Diamagnetism and the Landau bound combined

(a) A particle in the plane has H = Π² + V, where Π = p − A and ħ = 2m = 1. The field curl A is B = 2, and V = 2r⁴ − 4r². Enclose its lowest energy E₀ over all angular momenta.
(b) As in (a), with B = 4.

Bounds are rounded outwards (lower ones down, upper ones up). Gaps and percentages come from the rounded numbers as printed.

(a) As [Π₁, Π₂] = iB, Π² − B is a square. By the diamagnetic inequality also Π² ≥ div W − W² for any radial field W, with div W = W′ + W/r. Mixing them in shares θ and 1 − θ gives H ≥ U = V + θB + (1 − θ)(div W − W²).

θ = 1 has U = 2r⁴ − 4r² + 2, and
  U = 2(r² − 1)² ≥ 0
so E₀ ≥ 0.

θ = 0 with W = r² has
  U = 2r⁴ − 4r² + (3r − r⁴) = r⁴ − 4r² + 3r
  U + 1/8 = r⁴ − 4r² + 3r + 1/8 = (r − 7/6)²(r² + 7r/3 + 1/12) + r/54 + 5/432 ≥ 0
so E₀ ≥ −1/8 = −0.125.

θ = 2/3 with W = 7r²/3 − 4r/3 has
  U = 2r⁴ − 4r² + (2/3)·2 + (1/3)(−49r⁴/9 + 56r³/9 − 16r²/9 + 7r − 8/3) = 5r⁴/27 + 56r³/27 − 124r²/27 + 7r/3 + 4/9
  U − 5/12 = r(r − 1)²(5r/27 + 22/9) + (1/9)(r − 1/2)² ≥ 0
so E₀ ≥ 5/12 > 0.416.

Upper bound. Take A azimuthal, of size r. Radial states see the potential 2r⁴ − 3r². Take ψ = (1 + 3r²/2)φ with φ = e^(−5r²/4), so that ψ′/φ = r/2 − 15r³/4. Averaging over the normalized φ², ⟨rⁿ⁺²⟩/⟨rⁿ⟩ = (n + 2)/5, so ⟨r²⟩ = 2/5, ⟨r⁴⟩ = 8/25, ⟨r⁶⟩ = 48/125 and ⟨r⁸⟩ = 384/625. Then
  norm = ⟨9r⁴/4 + 3r² + 1⟩ = 18/25 + 6/5 + 1 = 73/25
  kinetic = ⟨225r⁶/16 − 15r⁴/4 + r²/4⟩ = 27/5 − 6/5 + 1/10 = 43/10
  potential = ⟨9r⁸/2 − 3r⁶/4 − 7r⁴ − 3r²⟩ = 1728/625 − 36/125 − 56/25 − 6/5 = −602/625
and E₀ ≤ (43/10 − 602/625)/(73/25) = 4171/3650 < 1.143.

So 0.416 ≤ E₀ ≤ 1.143, a gap of 33% of ⟨Π²⟩ (2.21). Numerically (uncertified) E₀ ≈ 1.1188. On the same scale the lower bounds 0.000, −0.125 and 0.416 miss it by 51%, 56% and 32%, and the upper by 1.1%.

(b) θ = 1 has U = 2r⁴ − 4r² + 4, and
  U − 2 = 2r⁴ − 4r² + 2 = 2(r² − 1)² ≥ 0
so E₀ ≥ 2.

θ = 0 with W = r² has
  U = 2r⁴ − 4r² + (3r − r⁴) = r⁴ − 4r² + 3r
  U + 1/8 = r⁴ − 4r² + 3r + 1/8 = (r − 7/6)²(r² + 7r/3 + 1/12) + r/54 + 5/432 ≥ 0
so E₀ ≥ −1/8 = −0.125.

θ = 9/10 with W = 4r² − 3r has
  U = 2r⁴ − 4r² + (9/10)·4 + (1/10)(−16r⁴ + 24r³ − 9r² + 12r − 6) = 2r⁴/5 + 12r³/5 − 49r²/10 + 6r/5 + 3
  U − 25/12 = 2r⁴/5 + 12r³/5 − 49r²/10 + 6r/5 + 11/12 = (r − 1)²(2r²/5 + 16r/5 + 1/2) + (3/5)(r − 5/6)² ≥ 0
so E₀ ≥ 25/12 > 2.0833.

Upper bound. Take A azimuthal, of size 2r. For ψ = re^(iϕ)f(r), f is radial in 4 dimensions and sees the potential 2r⁴ − 4. Take f = (1 + 2r²/3)φ with φ = e^(−3r²/2), so that f′/φ = −2r³ − 5r/3. Averaging over the normalized φ², ⟨rⁿ⁺²⟩/⟨rⁿ⟩ = (n + 4)/6, so ⟨r²⟩ = 2/3, ⟨r⁴⟩ = 2/3, ⟨r⁶⟩ = 8/9 and ⟨r⁸⟩ = 40/27. Then
  norm = ⟨4r⁴/9 + 4r²/3 + 1⟩ = 8/27 + 8/9 + 1 = 59/27
  kinetic = ⟨4r⁶ + 20r⁴/3 + 25r²/9⟩ = 32/9 + 40/9 + 50/27 = 266/27
  potential = ⟨8r⁸/9 + 8r⁶/3 + 2r⁴/9 − 16r²/3 − 4⟩ = 320/243 + 64/27 + 4/27 − 32/9 − 4 = −904/243
and E₀ ≤ (266/27 − 904/243)/(59/27) = 1490/531 < 2.8061.

So 2.0833 ≤ E₀ ≤ 2.8061, a gap of 18% of ⟨Π²⟩ (4.11). Numerically (uncertified) E₀ ≈ 2.79630. On the same scale the lower bounds 2.0000, −0.1250 and 2.0833 miss it by 19%, 71% and 17%, and the upper by 0.24%.